Error bounds on the dipole moment μ_z of XeF⁺

XeF⁺ has a bond of 1.88 Å, with z pointing from Xe to F. Ĥ is the Coulomb Hamiltonian of 10 electrons (24 more are frozen) in 8 orbitals: 3π⁴ 7σ² 4π⁴ of Hartree–Fock (RHF) in def2-TZVP (whose core potential replaces a further 28 electrons, not counted in the labels), and the span of their 3 most occupied MP2 natural virtuals. Its rounded integrals define a finite-basis problem, not the continuum one. Energies are in mEh, with totals counted from E(RHF) = −427.278 Eh. The Fock levels are 3π −979, 7σ −945, 4π −774, 8σ −131 and 5π 731. Percentages are uncertified weights of vectors in excitations i → a of the RHF determinant (only the largest are listed).

ψ is the lowest of 326 ¹A₁ states (in C₂v), and A is the dipole moment μ_z, Σqz over all charges q, about the centre of nuclear charge (in D). Operators are projected on these states. Enclose ⟨A⟩ in ψ from the means E, a and standard deviations σ, Δ of Ĥ, A in trial states φ: configuration interaction truncated by excitation rank. A sharp floor under the second level may be used. Bounds are rounded outwards. Widths are taken from the printed bounds; other table entries, intermediate steps and diagnostics use unrounded values.

As an exception, ratios quoted in the text come from the printed numbers. Bounds on sin θ and the margin after ± are rounded up, and the worst-case cos θ down.

The one-electron matrix of A has the rounded eigenvalues −7.76 (×2), −7.1, −5.17 (×2), 0.93, 1.9 (×2), and the frozen electrons add 30.45. Filling the unrounded ones from either end with 5 pairs gives A₋ = −35.6 ≤ A ≤ A₊ = 19.3. Shell by shell, RHF gives 30.447 (frozen electrons) − 4×6.933 (3π) − 2×4.049 (7σ) + 4×0.799 (4π) ≈ −2.19. The determinant's Δ² = 2×3.90² (7σ → 8σ) + 4×1.86² (4π → 5π) + … ≈ 6.66², and its σ² = 495² is 32% 3π² → 5π², 32% 3π 7σ → 8σ 5π and 14% 7σ² → 8σ². The second ¹A₁ level (59% 3π 4π → 8σ²), rounded down, is β = 435. A verified Cholesky factorization of Ĥ − β plus a rank-one term proves that only ψ lies below it (this step needs the whole matrix, and is not timed below).

Write ψ = φ cos θ + χ sin θ, with χ ⊥ φ. Any admixture of levels above β adds to the spread of φ's energy, so (Temple, Eckart) tan θ ≤ σ/(β − E), which for CISD is 142.8/(435 + 92.6): at worst, sin θ = 0.262 and cos θ = 0.9650. If B ⪰ 0 has mean b in φ, Cauchy–Schwarz gives ⟨B⟩ ≥ ⟨ψ|B|φ⟩²/b ≥ (b cos θ − Δ sin θ)²/b for a positive bracket (Weinhold). Here a = −2.00 and Δ = 5.686. For B = A + 35.6 the bracket is 33.60×0.9650 − 5.686×0.262 = 30.93, so ⟨A⟩ ≥ −35.6 + 30.93²/33.60 ≈ −8. For B = 19.3 − A the bracket is 21.30×0.9650 − 5.686×0.262 = 19.06, so ⟨A⟩ ≤ 19.3 − 19.06²/21.30 ≈ 2.3. Without Δ, the bound a ± (A₊ − A₋) sin θ = −2.00 ± 14.4 is 3.1 times as wide.

The same steps for each trial state, with the milliseconds taken to find it, give:
φ | dimension | ms | E | σ | a | Δ | sin θ ≤ | lower | upper
RHF | 1 | <0.1 | 0.0 | 495 | −2.19 | 6.66 | 0.752 | −26.9 | 15.4
CISD | 43 | 0.3 | −92.6 | 143 | −2.00 | 5.69 | 0.262 | −7.1 | 2.3
CISDT | 127 | 1 | −93.6 | 121 | −2.08 | 5.65 | 0.224 | −6.2 | 1.4
CISDTQ | 249 | 3 | −96.7 | 28.9 | −2.04 | 5.61 | 0.0543 | −2.8 | −1.3
CISDTQ5 | 308 | 4 | −96.9 | 8.77 | −2.05 | 5.61 | 0.0165 | −2.25 | −1.85

Every interval contains the RHF value, −2.188, so the direction of the correlation shift is not decided. ⟨A⟩ is negative, as CISDTQ is the first to prove. The width at CISDTQ5 is 2.9 times 0.140, the distance from RHF's −2.188 to the uncertified true −2.048.

Diagonalization (uncertified) gives E₀ = −96.88 and ⟨A⟩ = −2.048, and locates the slack. For some of the trial states, the table compares the bound on sin θ that an exact E₀ would allow with the true value, and then shows what the error χ is made of and how much it changes ⟨A⟩:
φ | E − E₀ | Eckart's √((E − E₀)/(β − E₀)) | true sin θ | χ | unsigned cosine of χ and (A − a)φ | linear term, sin 2θ ⟨χ, Aφ⟩ | ⟨A⟩ − a
CISD | 4.3 | 0.090 | 0.033 | 70% quadruples | 0.14 | −0.054 | −0.044
CISDT | 3.3 | 0.079 | 0.029 | 89% quadruples | 0.092 | 0.030 | 0.034
CISDTQ | 0.13 | 0.016 | 0.0048 | 86% 5-fold excitations | 0.088 | −0.0047 | −0.0045
CISDTQ5 | 0.012 | 0.0047 | 0.0014 | 98% 6-fold excitations | 0.025 | 0.00038 | 0.00040

At CISDT, the bound on sin θ is 7.7 times the truth: it allows for an error only 532 above E₀, while the root-mean-square excitation is 4200. For CISDT, (A − a)φ is 93% singles and χ mainly quadruples, and taking the two as parallel overstates the linear term 11-fold.

With CISDTQ5's sin θ ≤ 0.0165, other observables are bounded too:
observable | range | RHF | a | Δ | lower | upper
quadrupole moment Θ_zz, ½Σq(3z² − r²) over all charges q, about the centre of nuclear charge (in ea₀²) | [−26.4, 25.9] | 1.68 | 1.98 | 3.97 | 1.84 | 2.12
spatial extent, Σr² over the 10 active electrons, about the centre of nuclear charge (in a₀²) | [73.2, 102.7] | 83.35 | 83.23 | 2.76 | 83.13 | 83.33

Varying Xe–F, with new orbitals, CISDTQ5 gives:
Xe–F | β − E | σ | sin θ ≤ | range | a | Δ | lower | upper
1.60 Å | 772 | 6.35 | 0.00822 | [−28.3, 19.1] | −1.22 | 5.22 | −1.31 | −1.12
1.88 Å | 532 | 8.77 | 0.0165 | [−35.6, 19.3] | −2.05 | 5.61 | −2.25 | −1.85
2.20 Å | 248 | 11.7 | 0.0470 | [−44.3, 19.2] | −2.1 | 5.65 | −2.8 | −1.5
2.50 Å | 116 | 14.9 | 0.128 | [−52.9, 18.7] | −1.9 | 5.02 | −4.1 | −0.3
3.00 Å | 41 | 19.8 | 0.436 | [−68.3, 17.3] | −2.1 | 3.29 | −17.2 | 4.1